Ground-state positivity for the XY model in a field on an open chain of three sites

Each site has a spin ½ with Pauli matrices X, Y, Z, and a string is a product of these. Without a trial state, bound ⟨O⟩ from below in every ground state, for
  (a) H = −2X₁X₂ − 2X₂X₃ + 2Y₁Y₂ + 2Y₂Y₃ − Z₁ − Z₂ − Z₃
    O = −Y₁Y₂
  (b) H = −X₁X₂ − X₂X₃ − 2Y₁Y₂ − 2Y₂Y₃ − 2Z₁ − Z₂ − 2Z₃
    O = Z₁
  (c) H = X₁X₂ + X₂X₃ + 4Y₁Y₂ + 4Y₂Y₃ − 3Z₁ − 3Z₂ − 3Z₃
    O = −Y₁Y₂

Lower bounds are rounded down. Percentages come from the rounded numbers as printed.

(a) No operator A can lower a ground state's energy E₀, so ⟨A†[H, A]⟩ = ⟨A†(H − E₀)A⟩ ≥ 0. Write Re for the Hermitian part. Squares have nonnegative means in any state. A commutator with H has mean 0 in any eigenstate. Take
  A₁ = 11X₁ + 8iZ₁Y₂ − 4X₁X₂X₃ + iY₁ − 2X₁Z₂
    [H, A₁] = 4iY₁Z₂ − 12Z₁X₂ − 8iY₂ + 32Z₁Z₂X₃ − 34X₁ + 8iY₁X₂X₃ − 44iZ₁Y₂ − 22iY₁
    Re(A₁†[H, A₁]) = −748 + 36X₁X₂ − 88Z₁Z₂ + 400X₂X₃ − 176Z₁X₂X₃ − 612Y₁Y₂ + 252Z₁ + 168Z₂ − 64X₁Z₂X₃
  A₂ = 5 − 4X₂X₃ − 4Z₁ − 2Z₂ − 2iY₁Z₂X₃ + 3iX₁Y₂ + iY₁X₂
    A₂†A₂ = 75 − 40X₂X₃ − 40Z₁ − 20Z₂ + 44Z₁X₂X₃ + 44Y₁Y₂ + 40X₁Z₂X₃ + 22Z₁Z₂ − 20X₁X₂
  i[H, Y₁Z₂X₃]/2 = −2Y₁Y₂ − 2X₂X₃ − X₁Z₂X₃ + Y₁Z₂Y₃, whose mean is 0
  i[H, X₁Y₂]/2 = 2Z₂ + 2X₁Z₂X₃ + 2Z₁ + Y₁Y₂ − X₁X₂, whose mean is 0
  i[H, Y₁X₂]/2 = 2Z₁ + 2Z₂ + 2Y₁Z₂Y₃ − X₁X₂ + Y₁Y₂, whose mean is 0
Let W = Re(A₁†[H, A₁]) + 4A₂†A₂ + 120(i[H, Y₁Z₂X₃]/2) + 16(i[H, X₁Y₂]/2) − 60(i[H, Y₁X₂]/2), and compare it with O term by term:
operator | coefficient in W | in 720·O
Y₁Y₂ | −612 + 4·44 + 120·(−2) + 16 − 60 = −720 | −720
X₁X₂ | 36 + 4·(−20) + 16·(−1) − 60·(−1) = 0 | 0
Z₁Z₂ | −88 + 4·22 = 0 | 0
X₂X₃ | 400 + 4·(−40) + 120·(−2) = 0 | 0
Z₁X₂X₃ | −176 + 4·44 = 0 | 0
Z₁ | 252 + 4·(−40) + 16·2 − 60·2 = 4 | 0
Z₂ | 168 + 4·(−20) + 16·2 − 60·2 = 0 | 0
X₁Z₂X₃ | −64 + 4·40 + 120·(−1) + 16·2 = 8 | 0
Y₁Z₂Y₃ | 120 − 60·2 = 0 | 0
1 | −748 + 4·75 = −448 | 0
So 720·O = W + 448 − 4Z₁ − 8X₁Z₂X₃. As ⟨W⟩ ≥ 0 and no string's mean exceeds 1 in size, ⟨O⟩ ≥ (448 − 4 − 8)/720 = 109/180 ≥ 0.6055.

Numerically (uncertified) the mean is 0.667, of which the bound proves 91%.

(b) Take
  A₁ = 4Y₁ − 3iX₁
    [H, A₁] = −8iZ₁X₂ + 12Z₁Y₂ + 16iX₁ − 12Y₁
    Re(A₁†[H, A₁]) = −96 + 32X₁X₂ + 36Y₁Y₂ + 100Z₁
  A₂ = 10 − 3Z₁ − 4X₁X₂ − 5Y₁Y₂
    A₂² = 150 − 60Z₁ − 80X₁X₂ − 100Y₁Y₂ − 40Z₁Z₂
Let W = 3Re(A₁†[H, A₁]) + A₂²:
operator | in W | in 240·O
Z₁ | 3·100 − 60 = 240 | 240
X₁X₂ | 3·32 − 80 = 16 | 0
Y₁Y₂ | 3·36 − 100 = 8 | 0
Z₁Z₂ | −40 | 0
1 | 3·(−96) + 150 = −138 | 0
So 240·O = W + 138 − 16X₁X₂ − 8Y₁Y₂ + 40Z₁Z₂. Thus ⟨O⟩ ≥ (138 − 16 − 8 − 40)/240 = 37/120 ≥ 0.3083.

Numerically the mean is 0.595, of which the bound proves 52%.

(c) Take
  A₁ = 4X₁ + iZ₁Y₂ + 4iY₁
    [H, A₁] = −14Z₁X₂ − 2Z₁Z₂X₃ − 32iZ₁Y₂ − 32X₁ − 24iY₁
    Re(A₁†[H, A₁]) = −256 − 56X₁X₂ − 2X₂X₃ − 160Y₁Y₂ + 224Z₁ + 14Z₂ − 8X₁Z₂X₃
  A₂ = 2X₁Y₂ − 2Y₁X₂ − 4iZ₁X₂X₃ − 3iZ₁Y₂Y₃ − iZ₁Z₂
    [H, A₂] = 20iZ₂ − 20iZ₁ − 8Y₁X₃ + 16iY₁Z₂Y₃ + 4iX₁Z₂X₃ − 8Z₁Y₂X₃ + 24X₁Y₃ + 2Z₁X₂Y₃
    Re(A₂†[H, A₂]) = −160X₁X₂ − 168Y₁Y₂ − 20Z₁ + 80X₂X₃ + 74Y₂Y₃ + 58Z₂ − 28Y₁Z₂Y₃ − 24X₁Z₂X₃ − 32Z₃
  A₃ = 4Y₁Z₂ − 3iX₁ − 4Z₂Y₃ + 4iZ₁X₂
    [H, A₃] = 8iX₁Y₂Y₃ − 10Y₁ − 8iY₁Y₂X₃ + 24iX₁Z₂ + 32Z₁Z₂Y₃ − 24iZ₂X₃
    Re(A₃†[H, A₃]) = 8X₁X₂ + 96Y₁Y₂ − 112Z₂ − 32X₂X₃ + 40X₁Z₂X₃ − 152Y₂Y₃ − 2Z₁ + 104Y₁Z₂Y₃ + 96Z₃
  i[H, Y₁Z₂X₃]/2 = Y₁Y₂ − 4X₂X₃ − 3X₁Z₂X₃ + 3Y₁Z₂Y₃, whose mean is 0
  i[H, X₁Y₂]/2 = −Z₂ − X₁Z₂X₃ + 4Z₁ + 3Y₁Y₂ − 3X₁X₂, whose mean is 0
  i[H, Y₁X₂]/2 = −Z₁ + 4Z₂ + 4Y₁Z₂Y₃ − 3X₁X₂ + 3Y₁Y₂, whose mean is 0
Let W = 2Re(A₁†[H, A₁]) + 2Re(A₂†[H, A₂]) + Re(A₃†[H, A₃]) + 30(i[H, Y₁Z₂X₃]/2) − 110(i[H, X₁Y₂]/2) − 34(i[H, Y₁X₂]/2):
operator | in W | in 962·O
Y₁Y₂ | 2·(−160) + 2·(−168) + 96 + 30 − 110·3 − 34·3 = −962 | −962
X₁X₂ | 2·(−56) + 2·(−160) + 8 − 110·(−3) − 34·(−3) = 8 | 0
X₂X₃ | 2·(−2) + 2·80 − 32 + 30·(−4) = 4 | 0
Z₁ | 2·224 + 2·(−20) − 2 − 110·4 − 34·(−1) = 0 | 0
Z₂ | 2·14 + 2·58 − 112 − 110·(−1) − 34·4 = 6 | 0
X₁Z₂X₃ | 2·(−8) + 2·(−24) + 40 + 30·(−3) − 110·(−1) = −4 | 0
Y₂Y₃ | 2·74 − 152 = −4 | 0
Y₁Z₂Y₃ | 2·(−28) + 104 + 30·3 − 34·4 = 2 | 0
Z₃ | 2·(−32) + 96 = 32 | 0
1 | 2·(−256) = −512 | 0
So 962·O = W + 512 − 8X₁X₂ − 4X₂X₃ − 6Z₂ + 4X₁Z₂X₃ + 4Y₂Y₃ − 2Y₁Z₂Y₃ − 32Z₃. Thus ⟨O⟩ ≥ (512 − 8 − 4 − 6 − 4 − 4 − 2 − 32)/962 = 226/481 ≥ 0.4698.

Numerically the mean is 0.588, of which the bound proves 80%.